The 6hπ level of BH⁵⁺ at R = 4 bohr

An electron in ℝ³ has H = −½Δ − 5/r_A − 1/r_B in atomic units, with A and B fixed 4 apart. In ξ = (r_A+r_B)/4 and η = (r_B−r_A)/4, 6hπ has axial angular momentum m = 1, no node in ξ and 4 nodes in η. We enclose the 6hπ eigenvalue E.

Bounds are rounded outwards (lower ones down, upper ones up). Gaps and percentages come from the printed numbers, unless stated otherwise.

At R = 0 the level is the 6h state of charge 6, at −1/2. 2pπ, 3dπ, 4fπ, 5gπ and 6hπ never cross, so at large R they end at −25/8 (n = 2 on A), −25/18 (n = 3 on A), −25/32 (n = 4 on A), −1/2 (n = 5 on A) and −25/72 (n = 6 on A), 6hπ with parabolic numbers n₁ = 0, n₂ = 4. The united-atom series −1/2 − (1/858)R² estimates −0.5186, without proof.

With E = −(1/8)p², 2r_Ar_B(H−E) splits into
X = −∂(ξ²−1)∂ + 1/(ξ²−1) + p²(ξ²−1) − 24ξ on ξ > 1 and Y = −∂(1−η²)∂ + 1/(1−η²) + p²(1−η²) − 16η on |η| < 1.
Let α be X's lowest eigenvalue, and β Y's fifth. Both grow with p, and they cancel at the p of 6hπ. So any p and λ with α ≥ λ ≥ −β prove E ≥ −(1/8)p², and the reverse inequalities prove the reverse.

For a lower bound take p = 2.08 and λ = −33, and put ν = 24/2p = 75/13 and x = 4.16(ξ−1). Expand in Laguerre functions, f = √x e^(−x/2) Σ cₖLₖ⁽¹⁾(x), whose squared norms go as the binomials C(k+1,1). X is the diagonal 8.32(k+1) − ν(ν−1) − 24, plus D†D with D = x d/dx + x/2 − 62/13, minus 2.08/(x+8.32). D†D is a sum of squares that link neighbouring k. The last term is −1/4 plus more squares, since f²x/(x+8.32) is the minimum of (f−d)² + xd²/8.32 over a second series d with coefficients dₖ. Dropping the squares that reach k ≥ 3 can only lower X + 33. It leaves a diagonal tail ≥ 14.5 and this form, exact in the proof and rounded here:
−10.44c₀² − 4.250c₁² + 18.59c₂² + (4.269c₀ + 2c₁)² + 2(3.269c₁ + 3c₂)² + 0.25(c₀ − d₀)² + 0.5(c₁ − d₁)² + 0.75(c₂ − d₂)² + 0.06010(d₀ − d₁)² + 0.1803(d₁ − d₂)².
Gaussian elimination, here and below on the exact form, gives the pivots 0.310 (d₀), 7.83 (c₀), 0.728 (d₁), 12.0 (c₁), 0.885 (d₂), 5.01 (c₂). Each negative one counts an eigenvalue under λ, and with no negative pivot, α ≥ −33.

On series Σ (2l+1)uₗPₗ⁽¹⁾(η) of associated Legendre functions, Y − 33 has the form Σ C(l+1,2)[(2l+1)(l²+l−49)uₗ² + 16(l+2)(uₗ−uₗ₊₁)² + 4.3264(l+2)(l+3)(uₗ−uₗ₊₂)²/(2l+3)]. Dropping the squares that reach l ≥ 9 leaves a tail ≥ 41 and this symmetric 8×8 band matrix:
l | diagonal | to l+1 | to l+2 | pivot
1 | −82.62 | −48 | −10.38 | −82.6
2 | −367.9 | −192 | −37.08 | −340
3 | −785.1 | −480 | −86.53 | −682
4 | −967.7 | −960 | −165.2 | −654
5 | −128.9 | −1680 | −279.6 | 1126
6 | 3058 | −2688 | −436.1 | 1226
7 | 9940 | −4032 | – | 2291
8 | 18544 | – | – | 6966
With 4 negative pivots, β ≥ 33 and E ≥ −(1/8)(2.08)² ≥ −0.541.

For an upper bound keep every square, but set the coefficients with k ≥ 3 or l ≥ 9 to zero, which can only raise α and β. At p = 2.02, λ = −33.1 and ν = 600/101, X + 33.1 gives
−12.42c₀² − 8.680c₁² + 11.22c₂² + (4.441c₀ + 2c₁)² + 2(3.441c₁ + 3c₂)² + 3(2.441c₂)² + 0.25(c₀ − d₀)² + 0.5(c₁ − d₁)² + 0.75(c₂ − d₂)² + 0.06188(d₀ − d₁)² + 0.1856(d₁ − d₂)² + 0.3713d₂²,
which is about −3.3 at (d₀, c₀, d₁, c₁, d₂, c₂) = (3, 5, −2, −4, 1, 2), so α < −33.1. Y − 33.1 gives Σ C(l+1,2)[(2l+1)(l²+l−49.1)uₗ² + 16(l+2)(uₗ−uₗ₊₁)² + 4.0804(l+2)(l+3)(uₗ−uₗ₊₂)²/(2l+3)]:
l | diagonal | to l+1 | to l+2 | pivot
1 | −83.51 | −48 | −9.793 | −83.5
2 | −371.5 | −192 | −34.97 | −344
3 | −794.8 | −480 | −81.61 | −693
4 | −988.2 | −960 | −155.8 | −678
5 | −166.2 | −1680 | −263.7 | 1054
6 | 2997 | −2688 | −411.3 | 977
7 | 10487 | −4032 | – | 855
8 | 25069 | – | – | −8208
With 5 negative pivots, β < 33.1 and E < −0.510.

Keeping N Laguerre and L Legendre terms, and tuning p, gives these bounds on E. The spreads are the distances between the two bounds on α, and on β, at the true p.
N | L | α spread | β spread | lower | upper | gap/(−E) | time
0 | 0 | – | – | −2.04 | none | – | 7 ms
2 | 6 | 7 | 4 | −0.642 | −0.444 | 38% | 9 ms
3 | 8 | 1 | 0.1 | −0.533 | −0.512 | 4.0% | 10 ms
4 | 8 | 0.03 | 0.1 | −0.5223 | −0.5199 | 0.46% | 9 ms
5 | 10 | 6×10⁻⁵ | 0.0002 | −0.5203638 | −0.5203593 | 0.00086% | 10 ms
6 | 12 | 2×10⁻⁷ | 9×10⁻⁸ | −0.5203599899 | −0.5203599848 | 9.8×10⁻⁷% | 10 ms
The first row, with no squares, solves 4p + 12/p − 144/p² = 10.25. With long cuts but one whole group of squares omitted, the bound is −1.16 without 16(1−η) (123% too low), −0.737 without D†D (42% too low), −0.565 without p²(1−η²) (8.6% too low) and −0.5223 without the differences of the dₖ (0.37% too low). The estimate −0.5186 was 0.34% too high.

Uncertified, the eigenfunctions of X and Y for 6hπ have ⟨ξ⟩ = 2.647, ⟨ξ²⟩ = 7.589, ⟨η⟩ = −0.121 and ⟨η²⟩ = 0.487. So ⟨1/r_A⟩ = (1/2)(2.647 − 0.121)/(7.589 − 0.487) = 0.178, ⟨1/r_B⟩ = (1/2)(2.647 + 0.121)/(7.589 − 0.487) = 0.195. Their unrounded values give ⟨−½Δ⟩ = 0.563 and, by the virial theorem, dE/dR = −0.011.

Stretching BH⁵⁺ in 6hπ, cuts that reach a gap of 0.01% before rounding give:
R | p | N | L | E
2 | 1.0 | 5 | 8 | [−0.50481, −0.50476]
4 | 2.0 | 5 | 10 | [−0.52037, −0.52035]
6 | 3.1 | 5 | 11 | [−0.54531, −0.54529]
10 | 5.3 | 4 | 13 | [−0.55558, −0.55555]
15 | 7.3 | 4 | 15 | [−0.47961, −0.47957]
30 | 13 | 3 | 22 | [−0.39064, −0.39062]
At R = 10 the level is below both its limits, so neither −1/2 nor −25/72 bounds it from below.